Proving Temple's hypothesis for ¹A₁, ³B₂ and ¹B₂ in Li₂H₂⁶⁺ (R × 5R/4 rectangle, R = 1.25 bohr)

Two electrons move in the continuum around fixed nuclei: Li(1), H(1), H(2) and Li(2) go round a rectangle, whose side Li(1)–H(1) is R and whose side H(1)–H(2) is 5R/4, where R = 1.25. In atomic units Ĥ = h₁ + h₂ + 1/r₁₂, with h = −∇²/2 − 3/r_Li(1) − 1/r_H(1) − 1/r_H(2) − 3/r_Li(2). Energies omit the nuclear repulsion, 2·3/1.25 + 1/1.5625 + 9/1.5625 + 2·3/2.001 ≈ 14.199. The point group is C2v, with Li(1) at (0, −0.78, −0.31), H(1) at (0, −0.78, 0.94), H(2) at (0, 0.78, 0.94) and Li(2) at (0, 0.78, −0.31). In each of the sectors ¹A₁ (totally symmetric), ³B₂ (transforming like y) and ¹B₂, the levels are E₀ ≤ E₁ ≤ …, with each multiplet counted once. How much repulsion must a bound on E₁ keep for Temple's inequality to bound E₀?

Bounds are rounded outwards (lower ones and ρ down, upper ones up). Gaps and widths come from the printed numbers, and the gaps are rounded up.

For a normalized ψ of K symmetrized correlated Gaussians, λ = ⟨Ĥ⟩ is an upper bound and r = (Ĥ − λ)ψ is the residual. If λ < ρ ≤ E₁, then (Ĥ − E₀)(Ĥ − ρ) ≥ 0, which gives Temple's E₀ ≥ λ − ‖r‖²/(ρ − λ). Even with half its kinetic energy, h is certified to stay above −14.1. So with T the electrons' kinetic energy and any s > 0, Ĥ + c ≥ (T + s)/2 for c = 28.2 + s/2. Dividing the product by Ĥ + c discounts the residual's short wavelengths, and gives the weighted bound E₀ ≥ λ − μ(ρ + c)/(ρ − λ) for a certified μ ≥ 2⟨r|(T + s)⁻¹|r⟩. Both norms are rounded up far enough to cover the rounding of λ.

The states of h below −1.61 are counted by the eigenvalues above 1 of its Birman–Schwinger kernel. Expanding that in 2024 Sturmians, with a bound on the rest, shows that eigenvalue number 28 is at most 0.973, so there are only 27: 11×a₁ + 7×b₂ + 6×b₁ + 3×a₂. Gaussian orbitals |i⟩ approximate those, and 2×b₁ + 4×a₁ + 4×b₂ + a₂ more, marked °, allow for correlation. Bounds on their residuals prove h ≥ Σ eᵢ|i⟩⟨i| − 1.61(1 − P), where P projects on all 38. These are the main ones used below, with their radius about the centre of charge, their mean inverse distance from each kind of centre (which shows where they sit) and their e:

orbital | √⟨r²⟩ | ⟨1/r_Li(1)⟩ | ⟨1/r_H(1)⟩ | e
1a₁ | 0.925 | 1.76 | 0.68 | −8.035
1b₂ | 1.00 | 1.91 | 0.67 | −7.474
2a₁ | 1.24 | 0.83 | 1.08 | −4.822
3a₁ | 1.3 | 1.03 | 0.62 | −3.903
2b₂ | 1.5 | 0.76 | 1.07 | −3.855
4a₁ | 1.8 | 0.73 | 0.53 | −3.494
3b₂ | 2.1 | 0.70 | 0.46 | −3.002
6a₁ | 2.4 | 0.51 | 0.55 | −2.495
11b₂° | 2.0 | 1.58 | 0.59 | −0.367

Without repulsion a configuration has its bare energy, the sum of its e. A state with an electron outside P is only known to lie above −8.035 − 1.61 = −9.645, a ceiling on every bound from these orbitals. Bazley's projection restores part of the repulsion: by Cauchy–Schwarz, 1/r₁₂ is at least the operator that is (Q r₁₂ Q)⁻¹ on a set Q of configurations and 0 elsewhere, so that replacement lowers every level. A bound is set either by an eigenvalue of the matrix inside Q or by something left outside. Q starts from the lowest two configurations. Each later step adds the lowest one outside if that holds the bound down, and otherwise the one that gains most at that step. The first few give a certificate: with their bare energies D on a diagonal and a rounded matrix M ≥ Q r₁₂ Q, completing squares in D + M⁻¹ − x leaves as many negative ones as there are eigenvalues below x. That is done with the exact M⁻¹ and shown rounded, without terms under 0.0005, and rounding M and x can leave it a little below the table's row for the same configurations. The conclusions use each table's last row, and not these short certificates. Each table also shows how far below λ the two bounds on E₀ fall with that ρ, rounded up.

¹A₁ has 15·16/2 (a₁⊗a₁) + 11·12/2 (b₂⊗b₂) + 8·9/2 (b₁⊗b₁) + 4·5/2 (a₂⊗a₂) = 232 configurations. With K = 256 (45 s), λ = −15.0587071, ‖r‖² = 0.344, s = 5, c = 30.7 and μ = 3.78×10⁻⁶.

added to Q | its bare energy | ρ set by | ρ | ρ − λ | Temple gap | weighted gap
nothing |  | (1b₂)² | −14.948 | 0.1107071 | 3.11 | 0.0005379
(1a₁)² | −8.035 − 8.035 = −16.070 | (1b₂)² | −14.948 | 0.1107071 | 3.11 | 0.0005379
(1b₂)² | −7.474 − 7.474 = −14.948 | Q's matrix | −13.851 | 1.2077071 | 0.285 | 0.0000528
1a₁ 3a₁ | −8.035 − 3.903 = −11.938 | Q's matrix | −13.826 | 1.2327071 | 0.280 | 0.0000518
1b₂ 3b₂ | −7.474 − 3.002 = −10.476 | Q's matrix | −13.813 | 1.2457071 | 0.277 | 0.0000513
1b₂ 11b₂° | −7.474 − 0.367 = −7.841 | Q's matrix | −13.803 | 1.2557071 | 0.274 | 0.0000509
1a₁ 4a₁ | −8.035 − 3.494 = −11.529 | Q's matrix | −13.794 | 1.2647071 | 0.272 | 0.0000506
all 232 |  | Q's matrix | −13.649 | 1.4097071 | 0.245 | 0.0000458

Dropping the repulsion already gives ρ > λ. For the first three, with x = −13.829:

rows of M | rows of M⁻¹, to four decimals | diagonal of D + M⁻¹ − x
1.127  −0.441  0.130 | 1.0368  0.3764  −0.0196 | −1.2042
−0.441  1.200  −0.287 | 0.3764  1.0140  0.1770 | −0.1050
0.130  −0.287  1.368 | −0.0196  0.1770  0.7700 | 2.6610

The quadratic form is about 2.661(v₃ − 0.007v₁ + 0.067v₂)² − 1.204(v₁ − 0.314v₂)² + 0.0016v₂². Outside Q nothing is below 1a₁ 2a₁ at −12.857, so E₁ ≥ −13.829, against the table's −13.826.

³B₂ has 15·11 (a₁⊗b₂) + 8·4 (b₁⊗a₂) = 197 configurations. With K = 256 (54 s), λ = −14.82456593, ‖r‖² = 0.319, s = 5, c = 30.7 and μ = 1.44×10⁻⁶.

added to Q | its bare energy | ρ set by | ρ | ρ − λ | Temple gap | weighted gap
nothing |  | 1b₂ 2a₁ | −12.296 | 2.52856593 | 0.127 | 0.00001049
1a₁ 1b₂ | −8.035 − 7.474 = −15.509 | 1b₂ 2a₁ | −12.296 | 2.52856593 | 0.127 | 0.00001049
1b₂ 2a₁ | −7.474 − 4.822 = −12.296 | 1a₁ 2b₂ | −11.890 | 2.93456593 | 0.109 | 0.00000924
1a₁ 2b₂ | −8.035 − 3.855 = −11.890 | Q's matrix | −11.676 | 3.14856593 | 0.102 | 0.00000871
1b₂ 6a₁ | −7.474 − 2.495 = −9.969 | Q's matrix | −11.669 | 3.15556593 | 0.102 | 0.00000869
3a₁ 2b₂ | −3.903 − 3.855 = −7.758 | Q's matrix | −11.664 | 3.16056593 | 0.101 | 0.00000868
2a₁ 3b₂ | −4.822 − 3.002 = −7.824 | Q's matrix | −11.661 | 3.16356593 | 0.101 | 0.00000867
all 197 |  | Q's matrix | −11.635 | 3.18956593 | 0.101 | 0.00000861

Dropping the repulsion already gives ρ > λ. For the first three, with x = −11.677:

rows of M | rows of M⁻¹, to four decimals | diagonal of D + M⁻¹ − x
1.608  −0.016  −0.078 | 0.6234  0.0106  0.0292 | −3.2086
−0.016  1.594  −0.239 | 0.0106  0.6406  0.0880 | 0.0216
−0.078  −0.239  1.750 | 0.0292  0.0880  0.5847 | 0.3717

The quadratic form is about −3.209(v₁ − 0.003v₂ − 0.009v₃)² + 0.372(v₃ + 0.237v₂)² + 0.0008v₂². Outside Q nothing is below 1b₂ 3a₁ at −11.377, so E₁ ≥ −11.677, against the table's −11.676.

¹B₂ has 15·11 (a₁⊗b₂) + 8·4 (b₁⊗a₂) = 197 configurations. With K = 256 (50 s), λ = −13.7669140, ‖r‖² = 0.336, s = 5, c = 30.7 and μ = 4.54×10⁻⁶.

added to Q | its bare energy | ρ set by | ρ | ρ − λ | Temple gap | weighted gap
nothing |  | 1b₂ 2a₁ | −12.296 | 1.4709140 | 0.229 | 0.0000569
1a₁ 1b₂ | −8.035 − 7.474 = −15.509 | 1b₂ 2a₁ | −12.296 | 1.4709140 | 0.229 | 0.0000569
1b₂ 2a₁ | −7.474 − 4.822 = −12.296 | 1a₁ 2b₂ | −11.890 | 1.8769140 | 0.180 | 0.0000455
1a₁ 2b₂ | −8.035 − 3.855 = −11.890 | Q's matrix | −11.662 | 2.1049140 | 0.160 | 0.0000411
1b₂ 6a₁ | −7.474 − 2.495 = −9.969 | Q's matrix | −11.654 | 2.1129140 | 0.160 | 0.0000410
2a₁ 3b₂ | −4.822 − 3.002 = −7.824 | Q's matrix | −11.651 | 2.1159140 | 0.159 | 0.0000409
3a₁ 2b₂ | −3.903 − 3.855 = −7.758 | Q's matrix | −11.648 | 2.1189140 | 0.159 | 0.0000409
all 197 |  | Q's matrix | −11.622 | 2.1449140 | 0.157 | 0.0000404

Dropping the repulsion already gives ρ > λ. For the first three, with x = −11.663:

rows of M | rows of M⁻¹, to four decimals | diagonal of D + M⁻¹ − x
0.727  −0.114  −0.089 | 1.4069  0.1244  0.0972 | −2.4391
−0.114  1.556  −0.341 | 0.1244  0.6828  0.1414 | 0.0498
−0.089  −0.341  1.725 | 0.0972  0.1414  0.6127 | 0.3857

The quadratic form is about −2.439(v₁ − 0.051v₂ − 0.040v₃)² + 0.390(v₃ + 0.376v₂)² + 0.0011v₂². Outside Q nothing is below 1b₂ 3a₁ at −11.377, so E₁ ≥ −11.663, against the table's −11.662.

Below, E₀ is enclosed by λ and the smallest gap. Separate Ritz calculations bound E₁ from above. The width of E₀'s enclosure is given relative to the ionization energy (the ion's ground energy, from a separate trial function, less this level's upper bound: −8.028 + 15.058 = 7.030 for ¹A₁, −8.028 + 14.824 = 6.796 for ³B₂, −8.028 + 13.766 = 5.738 for ¹B₂).

sector | leading configurations of E₀ → E₁ (uncertified) | E₀ | width | E₁ | E₁ − E₀
¹A₁ | (1a₁)² (85%) → (1b₂)² (83%) | [−15.0587529, −15.0587071] | 0.00065% | [−13.649, −13.514] | [1.409, 1.545]
³B₂ | 1a₁ 1b₂ (over 99%) → 1b₂ 2a₁ (91%) | [−14.82457454, −14.82456593] | 0.00013% | [−11.635, −11.611] | [3.189, 3.214]
¹B₂ | 1a₁ 1b₂ (97%) → 1b₂ 2a₁ (78%) | [−13.7669544, −13.7669140] | 0.00070% | [−11.622, −11.593] | [2.144, 2.174]

The second Ritz value of ψ's Gaussians, −11.596 in ³B₂ and −11.544 in ¹B₂, is above E₁ and would be a false ρ. The lowest triplet is ³B₂, as the same methods give ³A₁ ≥ −12.176, ³B₁ ≥ −11.490 and ³A₂ ≥ −10.946.